Effective mass along ∇x from the ground state's density, in a tetragonal lattice with space group P422

In the infinite continuum, H = −∇² + (∇²√ρ)/√ρ has ground state √ρ, where

ρ = 1 + 0.4 C₁ − 0.25 C₂ + 0.25 C₃
C₁ = cos z
C₂ = cos x cos z + cos y cos z
C₃ = sin 2x sin y sin z − sin x sin 2y sin z

The coordinates are the phases of the reciprocal basis vectors, in which ∇² = ∂x² + ∂y² + 0.75∂z². For small k along ∇x the lowest band is φ|k|². Bound φ = m/m*, which is also a mean-field condensate's superfluid fraction at this density.

Bounds are rounded outwards (lower ones down, upper ones up). Percentages come from the printed numbers.

For periodic u, the state √ρ exp(iκ(x + u)) has energy κ²J, where J = ⟨ρ|∇(x + u)|²⟩ is a mean over the cell. The best u is exact to order κ², so φ = min J. Subdividing the cell proves 0.09 ≤ ρ ≤ 1.91, so φ ≥ 0.09. By Cauchy–Schwarz, any conserved current also gives a lower bound. A uniform one gives φ ≥ 1/⟨1/ρ⟩ ≥ 0.82, and straight streamlines (Leggett) the mean of each line's harmonic mean, φ ≥ 0.96. At fixed x, ρ averages to 1, so no u(x) improves on φ ≤ 1.

Any u has a residual r = ∇·ρ∇(x + u), and correcting it would lower J by exactly ⟨r (−∇·ρ∇)⁻¹ r⟩. Replacing ρ there by its extremes puts the minimum between J − R/0.09 and J − R/1.91, where R = ⟨r (−∇²)⁻¹ r⟩. These 28 waves are needed, with −∇²f = tf:

wave | t | mean square
f₁ = sin x cos z | 1.75 | 1/4
f₂ = cos 2x sin y sin z | 5.75 | 1/8
f₃ = cos x sin 2y sin z | 5.75 | 1/8
f₄ = sin x | 1 | 1/2
f₅ = sin x cos y | 2 | 1/4
f₆ = sin 2x | 4 | 1/2
f₇ = sin x cos 2z | 4 | 1/4
f₈ = cos x sin y sin 2z | 5 | 1/8
f₉ = sin x cos y cos 2z | 5 | 1/8
f₁₀ = sin 2x cos 2z | 7 | 1/4
f₁₁ = sin 2y sin 2z | 7 | 1/4
f₁₂ = cos 2x sin y sin 2z | 8 | 1/8
f₁₃ = cos x sin 2y sin 2z | 8 | 1/8
f₁₄ = sin 3x cos y | 10 | 1/4
f₁₅ = sin x cos 3y | 10 | 1/4
f₁₆ = cos 2x sin 2y sin 2z | 11 | 1/8
f₁₇ = cos 3x sin y sin 2z | 13 | 1/8
f₁₈ = sin 3x cos y cos 2z | 13 | 1/8
f₁₉ = cos x sin 3y sin 2z | 13 | 1/8
f₂₀ = sin x cos 3y cos 2z | 13 | 1/8
f₂₁ = sin 4x | 16 | 1/2
f₂₂ = sin 3x cos 3y | 18 | 1/4
f₂₃ = sin 4x cos 2z | 19 | 1/4
f₂₄ = sin 4x cos 2y | 20 | 1/4
f₂₅ = sin 2x cos 4y | 20 | 1/4
f₂₆ = sin 3x cos 3y cos 2z | 21 | 1/8
f₂₇ = sin 4x cos 2y cos 2z | 23 | 1/8
f₂₈ = sin 2x cos 4y cos 2z | 23 | 1/8

∇x·∇C₁ = 0, ∇x·∇C₂ = −f₁ and ∇x·∇C₃ = 2 f₂ − f₃. So u = 0 has r = 0.25 f₁ + 0.5 f₂ − 0.25 f₃ and R = 0.25²×(1/4)/1.75 + 0.5²×(1/8)/5.75 + 0.25²×(1/8)/5.75 ≈ 0.01572, giving 0.825 ≤ φ ≤ 0.992, which gains nothing from below. Next vary u in f₁, f₂ and f₃.

−∇·(C₁∇f₁) = (1/2) f₄ + (5/4) f₇
−∇·(C₂∇f₁) = (1/2) f₅ + (1/2) f₆ + (5/4) f₉ + (7/8) f₁₀
−∇·(C₃∇f₁) = (1/8) f₈ − (3/8) f₁₁ + (7/8) f₁₆ − (9/8) f₁₇
−∇·(C₁∇f₂) = (13/4) f₁₂
−∇·(C₂∇f₂) = (9/8) f₈ + (15/8) f₁₆ + (17/8) f₁₇
−∇·(C₃∇f₂) = (1/8) f₅ − (5/16) f₉ − (5/8) f₁₄ − (5/8) f₁₅ + (13/16) f₁₈ + (13/16) f₂₀ + f₂₁ + (9/8) f₂₂ − (19/16) f₂₃ − (5/4) f₂₄ − (21/16) f₂₆ + (23/16) f₂₇
−∇·(C₁∇f₃) = (13/4) f₁₃
−∇·(C₂∇f₃) = (9/8) f₈ + (11/8) f₁₁ + (15/8) f₁₆ + (17/8) f₁₉
−∇·(C₃∇f₃) = (1/8) f₅ − (1/4) f₆ − (5/16) f₉ + (7/16) f₁₀ + (5/8) f₁₄ − (5/8) f₁₅ − (13/16) f₁₈ + (13/16) f₂₀ − (9/8) f₂₂ + (5/4) f₂₅ + (21/16) f₂₆ − (23/16) f₂₈

With coefficients c₁, c₂ and c₃, J = 1 − 0.125 c₁ − 0.125 c₂ + 0.0625 c₃ + 0.4375 c₁² + 0.71875 c₂² + 0.71875 c₃². Near its minimum, u = 0.14 f₁ + 0.09 f₂ − 0.04 f₃ has J ≈ 0.9843 and
r = 0.005 f₁ − 0.0175 f₂ − 0.02 f₃ − 0.028 f₄ + 0.0159375 f₅ + 0.015 f₆ − 0.07 f₇ + 0.0096875 f₈ + 0.04765625 f₉ + 0.035 f₁₀ − 0.000625 f₁₁ − 0.117 f₁₂ + 0.052 f₁₃ + 0.0203125 f₁₄ + 0.0078125 f₁₅ − 0.0071875 f₁₆ + 0.0871875 f₁₇ − 0.02640625 f₁₈ − 0.02125 f₁₉ − 0.01015625 f₂₀ − 0.0225 f₂₁ − 0.0365625 f₂₂ + 0.02671875 f₂₃ + 0.028125 f₂₄ + 0.0125 f₂₅ + 0.04265625 f₂₆ − 0.03234375 f₂₇ − 0.014375 f₂₈.
Then R ≈ 0.00131 (its largest parts being 30% from f₄, 23% from f₇ and 16% from f₁₂), so 0.969 ≤ φ ≤ 0.984. The best u has the symmetry of ∇x·∇ρ, and all such waves up to a cutoff give:

symmetrized waves in u | J ≤ | φ ≥ | φ ≤ | width/(1 − φ) | time
19 with t ≤ 5.75 | 0.9833 | 0.9772 | 0.9830 | 33% | 2 ms
43 with t ≤ 10.75 | 0.9829 | 0.9805 | 0.9828 | 13% | 9 ms
95 with t ≤ 18.75 | 0.98264 | 0.98209 | 0.98262 | 3.0% | 3 ms
214 with t ≤ 31.75 | 0.982580 | 0.982546 | 0.982578 | 0.18% | 19 ms
368 with t ≤ 45 | 0.9825760 | 0.9825711 | 0.9825758 | 0.027% | 63 ms

So 1.0177331 ≤ m*/m ≤ 1.0177381. Second order in ρ − 1 gives 1 − 0.01572, which is provably too high, by about 9.8% of 1 − φ. Along ∇z, φ lies in [0.8938, 0.8939], so that direction is heavier.

Changing the modulation gives:

ρ | second order | certified φ
1 + 0.2 C₁ − 0.125 C₂ + 0.125 C₃ | 0.9961 | [0.9959, 0.9960]
1 − 0.25 C₂ + 0.25 C₃ | 0.9843 | [0.9839, 0.9840]
1 + 0.4 C₁ + 0.25 C₃ | 0.9932 | [0.9928, 0.9929]
1 + 0.4 C₁ − 0.25 C₂ | 0.9911 | [0.9898, 0.9899]